BC¹⁰⁺ at a bond length of 0.4: finding a lower bound with a short, complete proof

An electron moves around two fixed nuclei on the z axis: A, of charge 6, at z = −0.2, and B, of charge 5, at z = 0.2. Its distances are a from A and b from B. E is the ground-state energy. In atomic units, without the constant Coulomb energy between A and B,
  H = −∇²/2 + V, with V = −6/a − 5/b.
A large variational calculation gives a computed E, which guides the searches but is not used in the proofs. The task is to prove a lower bound without a basis set, and to find an upper bound.

Use the prolate spheroidal coordinates λ = 5(a + b)/2 and μ = 5(a − b)/2, and let p = λ² − μ², so that λ ≥ 1, −1 ≤ μ ≤ 1 and V = 5μ/p − 55λ/p. The lowest state is unique and has no nodes, so it is a function of λ and μ. With Δ = ∇²,
  |∇λ|² = 25(λ² − 1)/p, |∇μ|² = 25(1 − μ²)/p, ∇λ·∇μ = 0, Δλ = 50λ/p, Δμ = −50μ/p.

The local energy of φ = exp(−S) is
  W = Hφ/φ = V + ΔS/2 − |∇S|²/2.
For any state ψ of this form, integration by parts gives ⟨ψ|H − W|ψ⟩ = ∫|∇ψ − ψ∇φ/φ|²/2 ≥ 0, so E ≥ inf W (Barta's inequality). Here S must be finite inside the region. It may have cusps, but no kink across a surface, which would add a delta function to W. To be checked by hand, the proof must be short, so allow at most 15 terms in the numerator of W minus a constant, as one fraction in λ and μ. Limits are for ε → 0⁺. Proved bounds are rounded outwards, the window comes from the printed bounds, and its percentage is rounded up.

A beam search adds simple terms to S one at a time, within that limit, with constants sized from the variational calculation. At each step it keeps up to three forms of S, judged by their gap to the computed E and the length of the numerator, and in all it tries about 45. The steps below retrace the winning form, and show in hindsight that all but the last fall short of the final bound. Each new term is compared with others that are picked afterwards, from those that do clearly worse, or from the best few of those that are too long for the search.

Start with S = αλ + βμ, for which
  W = −25α²(λ² − 1)/(2p) − 25β²(1 − μ²)/(2p) + 5(5α − 11)λ/p + 5(1 − 5β)μ/p.
A search over simple configurations finds a few that bound inf W from above.
  At λ = 1, μ = ε − 1 (at A), εW tends to C₁ = 25α/2 + 25β/2 − 30, which must not be negative.
  At λ = 1.5, μ = 1 (on the axis, 0.10 from B), W is W₁ = −25α²/2 + 30α − 20β − 62.
So inf W ≤ W₁ + 8C₁/5 = −25α²/2 + 50α − 110 = −60 − 25(α − 2)²/2. Whatever the coefficients, that is at most −60.

Some candidates for a term γf, with all the coefficients optimized (computed):
  f | terms in the numerator | best γ | inf W
  μ⁴/λ² | 15 | −0.40 | −43.3
  1/λ | 8 | no gain (meaning under about 1% of what is left to gain)
  1/(3 + μ) | 17 | −9.4 | −37.7
  ln(3 − μ) | 11 | 8.1 | −34.3
  ln(1 + λ − μ) | 15 | no gain
  ln(λ² + μ²) | 19 | no gain
The winning form has f = ln(3 − μ), for which Δf = (50μ/(3 − μ) − 25(1 − μ²)/(3 − μ)²)/p, so that S = αλ + βμ + γ ln(3 − μ) and
  W = −25α²(λ² − 1)/(2p) + 5(5α − 11)λ/p + 5(1 − 5β)μ/p + 25γμ/(p(3 − μ)) − 25γ(1 − μ²)/(2p(3 − μ)²) − 25(1 − μ²)(β − γ/(3 − μ))²/(2p).
A search over simple configurations finds a few that bound inf W from above.
  At λ = 1.25, μ = 0.5 (0.15 from B), W is W₁ = −75α²/14 − 50β²/7 + 40βγ/7 − 8γ²/7 + 500α/21 − 200β/21 + 8γ/3 − 1060/21.
  At λ = 1.5, μ = −1 (on the axis, 0.10 from A), W is W₂ = −25α²/2 + 30α + 20β − 5γ − 70.
  At λ = 1.5, μ = 2/3 (0.17 from B), W is W₃ = −225α²/26 − 50β²/13 + 300βγ/91 − 450γ²/637 + 270α/13 − 120β/13 + 2070γ/637 − 570/13.
So inf W ≤ 21W₁/50 + 11W₂/50 + 9W₃/25 = −211α²/26 − 57β²/13 + 1632βγ/455 − 11694γ²/15925 + 313α/13 − 38β/13 + 37897γ/31850 − 681/13, which is concave. Whatever the coefficients, that is at most −34.02.

Some candidates for a term δf, with all the coefficients optimized (computed):
  f | terms in the numerator | best δ | inf W
  λ/(2 + λ) | 31 | −0.61 | −33.83
  λμ | 14 | no gain
  ln(3 + μ) | 13 | 1.6 | −33.79
The winning form has f = ln(3 + μ), for which Δf = (25(μ² − 1)/(3 + μ)² − 50μ/(3 + μ))/p, so that S = αλ + βμ + γ ln(3 − μ) + δ ln(3 + μ).
The optimum has α ≈ 1.48, β ≈ 1.76, γ ≈ 6.02 and δ ≈ 1.59. To leave room to round the coefficients, aim for E ≥ −34.

Round the coefficients to fractions one at a time, optimizing the rest again. Repeat with larger denominators, and keep the shortest proof found. With S = 1.5λ + 1.625μ + 6 ln(3 − μ) + 2 ln(3 + μ),
  p(V + 34) = 34λ² − 55λ + 5μ − 34μ²
  pΔS/2 = 37.5λ − 40.625μ − 50μ/(3 + μ) − 25(1 − μ²)/(3 + μ)² + 150μ/(3 − μ) − 75(1 − μ²)/(3 − μ)²
  p|∇S|²/2 = 28.125(λ² − 1) + 12.5(1 − μ²)(1.625 + 2/(3 + μ) − 6/(3 − μ))²
The variables separate, as p(W + 34) = F + G with
  F = 28.125 − 17.5λ + 5.875λ²
  G = −35.625μ − 34μ² − 50μ/(3 + μ) − 25(1 − μ²)/(3 + μ)² + 150μ/(3 − μ) − 75(1 − μ²)/(3 − μ)² − 12.5(1 − μ²)(1.625 + 2/(3 + μ) − 6/(3 − μ))²
Numerically, F is lowest near λ = 1.49, at 15.09, and G near μ = −0.67, at −14.97. As p > 0, it is enough to prove F ≥ 15 and G ≥ −15.
Clearing the denominators of F,
  N = 8(F − 15) = 105 − 140λ + 47λ²
Put λ = 1 + w, with w ≥ 0. Then
  N = 12 − 46w + 47w²
    Its terms come closest to cancelling near w = 0.51, so try simple squares, including some that are small there, and choose among them by linear programming:
    = 23(1 − 2w)²/2 + 1/2 + w²
Clearing the denominators of G,
  M = 128(15 + G)(9 − μ²)² = 29295 + 5040μ − 131997μ² − 26720μ³ + 151981μ⁴ + 37040μ⁵ − 127μ⁶
Put μ = 2v − 1, with 0 ≤ v ≤ 1. Then
  M = 33792 − 466176v + 1950976v² − 2093632v³ − 561984v⁴ + 1209664v⁵ − 8128v⁶
    Its terms come closest to cancelling near v = 0.83, so try simple squares, including some that are small there, and choose among them by linear programming:
    = (5 − 36v + 36v²)²(6755 + 2500v + 37v³)/5 + 480v(4 − 29v + 30v²)² + 4110v³(4 − 5v)² + 1220v²(1 − v)(2 − 3v²)² + 17 + 4v + 200v² + 215v³ + 24v⁴ + 98v⁵/5 + 364v⁶/5 + 6948v⁷/5
In the final forms, every term is a product of squares and of factors that are nonnegative in the allowed ranges, so W ≥ −34 everywhere, and E ≥ −34.

For an upper bound, try ψ = P exp(−S), with S = αλ and P a polynomial. With the parameters optimized (computed), a constant polynomial gives −31.11.
For one more term in it, 10 candidates are tried. The best, and a few of those that do clearly worse, would give:
  μ²: −31.92
  μ⁴: −31.75
  λ³: −31.12
  λ²μ²: −31.59
Keep μ².
The other nine are tried for the next term, and are listed in the same way:
  λμ²: −31.92
  λ²μ²: −31.92
  μ³: −32.11
  μ: −32.29
Keep μ.

Take S = 13λ/9 and P = 5 + 3μ² − 2μ. By the variational principle E ≤ ⟨WP² + |∇P|²/2⟩/⟨P²⟩, where ⟨X⟩ is the mean of X with weight exp(−2S). Here
  W = V + ΔS/2 − |∇S|²/2 = 5(845 − 612λ + 162μ − 845λ²)/(162p)
  P² = 25 − 20μ + 34μ² − 12μ³ + 9μ⁴
  |∇P|²/2 = 50(1 − 6μ + 8μ² + 6μ³ − 9μ⁴)/p
The volume element is proportional to λ² − μ², with μ from −1 to 1 and λ from 1 to ∞. Every integrand is then a polynomial times exp(−kλ), and the integrals Aₙ of λⁿ exp(−kλ) obey Aₙ = A₀ + nAₙ₋₁/k.
With the exact means, ⟨P²⟩ ≈ 35.814 and ⟨WP² + |∇P|²/2⟩ ≈ −1156.3, which proves E ≤ −32.28.

Together, −34 ≤ E ≤ −32.28, a window of 1.72. The continuum starts at 0, so the state is bound, and the window is at most 5.4% of its binding energy.